Glauber dynamics of the Ising ferromagnet in a field on the two-leg ladder

Every site of the two-leg ladder (each site has 2 leg bonds and 1 rung bond) has a spin + or −. A configuration's weight has a factor 5/3 per leg bond with equal spins, 6 per rung bond with equal spins and 5 per +. At rate 1 each site is redrawn given the rest. Bound the generator's least nonzero decay rate Δ, for all large periodic systems whose length is a multiple of 6 cells.

All bounds and ranges are rounded outwards (lower limits down, upper ones up). The percentage width comes from the printed bounds.

Dobrushin's bound. A one-site difference between two coupled copies heals at rate 1. It spreads to a neighbour no faster than its influence, the total variation by which it changes that neighbour's law. So Δ ≥ 1 − Σ influence. Throughout, outside neighbours are treated as independent, even if shared or adjacent, which only adds cases. A site's law, as one neighbour (the partner) changes, with one row for each value of its odds:
other neighbours | odds +:− without the partner | P(+) if the partner is +, − | influence (decimals rounded up)
leg bond:
leg +, rung + | 50:1 | 250/253, 30/31 | 160/7843
leg +, rung − | 25:18 | 125/179, 5/11 | 480/1969
leg −, rung + | 18:1 | 30/31, 54/59 | 96/1829
leg −, rung − | 1:2 | 5/11, 3/13 | 32/143
rung bond:
leg ++ | 125:9 | 250/253, 125/179 | 0.2899
leg +− | 5:1 | 30/31, 5/11 | 175/341
leg −− | 9:5 | 54/59, 3/13 | 525/767
With the largest influences rounded up, 1 − (2·0.2438 + 1·525/767) is about −0.17, so it fails.

Pairs. Minus the generator is a sum H of projectors hₓ = 1 − (conditional average over site x), which commute unless adjacent, so H² ≥ H + Σ{h,h′} over bonds. Also {h,h′} ≥ −c(h + h′), with c the two sites' maximal correlation given the rest. The largest distinct values:
bond | their odds without each other | joint weights | c²
leg | 25:18, 25:18 | [[625,270], [270,324]] | 129600²/(895·594·895·594) = 0.0594
rung | 9:5, 9:5 | [[162,15], [15,50]] | 7875²/(177·65·177·65) = 275625/588289
So the largest c on each bond equals the largest influence, and this gains nothing on Dobrushin.

The coefficient of h may depend on the other sites, which h leaves alone. An exact check shows {h,h′} + ah + a′h′ ≥ 0 with these a, listed by the site's odds without its partner, for partner +, −:
leg bond: 50:1 → 0.19, −0.03; 25:18 → 0.34, 0.15; 18:1 → 0.17, 0; 1:2 → 0.36, 0.16
rung bond: 125:9 → 0.47, 0.17; 5:1 → 0.71, 0.34; 9:5 → 0.85, 0.53
Over its bonds, a site's a add up to 2·0.19 + 0.47 = 0.85 amid leg ++, rung +; −0.03 + 0.17 + 0.71 = 0.85 amid leg +−, rung +; 2·0.34 + 0.17 = 0.85 amid leg ++, rung −; 0.15 + 0.36 + 0.34 = 0.85 amid leg +−, rung −; 2·0 + 0.85 = 0.85 amid leg −−, rung +; 2·0.16 + 0.53 = 0.85 amid leg −−, rung −. The largest possible sum is 0.85, so Δ ≥ 0.15.

Clusters. A semidefinite program shares the products in H² among the bonds and the connected sets of k sites, so that each set's Σb{h,h′} + Σah is ≥ 0 for every boundary. Then Δ ≥ 1 − Σa, summed over the sets that contain a site.
k | shapes | boundary cases | Δ ≥ (each a constant) | Δ ≥ (each a depends on the neighbours) | unknowns in the latter | seconds
2 | 2 | 16 | fails (≈ −0.17) | 0.161 | 14 | 0.03
3 | 2 | 60 | 0.0540 | 0.406 | 55 | 0.09
4 | 5 | 173 | 0.269 | 0.485 | 125 | 1
5 | 6 | 482 | 0.306 | 0.576 | 264 | 22
Without the positive products of non-neighbours, k = 5 gives 0.252.

Upper bound. Δ ≤ ⟨H²⟩/⟨H⟩ for any test function. Take Σεₓuₓ, with u = 1, −1 on +, − and ε of one sign. With dₓ = hₓuₓ, the ratio is 1 + 2Σ_bonds Re(ε*ε′)⟨dd′⟩/Σ_sites |ε|²⟨d²⟩. Each average lies between its extremes over all boundary conditions of a surrounding patch:
patch | ⟨d²⟩ | ⟨dd′⟩ leg | ⟨dd′⟩ rung | Δ ≤
6 sites (0.02 s) | 0.0641 to 0.0773 | −0.00938 to −0.00176 | −0.0272 to −0.0195 | 0.703
10 sites (0.02 s) | 0.0643 to 0.065 | −0.00208 to −0.00182 | −0.02 to −0.0195 | 0.644
14 sites (0.03 s) | 0.06433 to 0.06436 | −0.00185 to −0.00182 | −0.01963 to −0.0196 | 0.639
20 sites (0.7 s) | 0.064331 to 0.064333 | −0.00183 to −0.001829 | −0.019606 to −0.019604 | 0.639
Per cell, the last is 1 + (−4·0.001829 − 2·0.019604)/(2·0.064333). So 0.576 ≤ Δ ≤ 0.639, a width of 9.9% of the upper bound.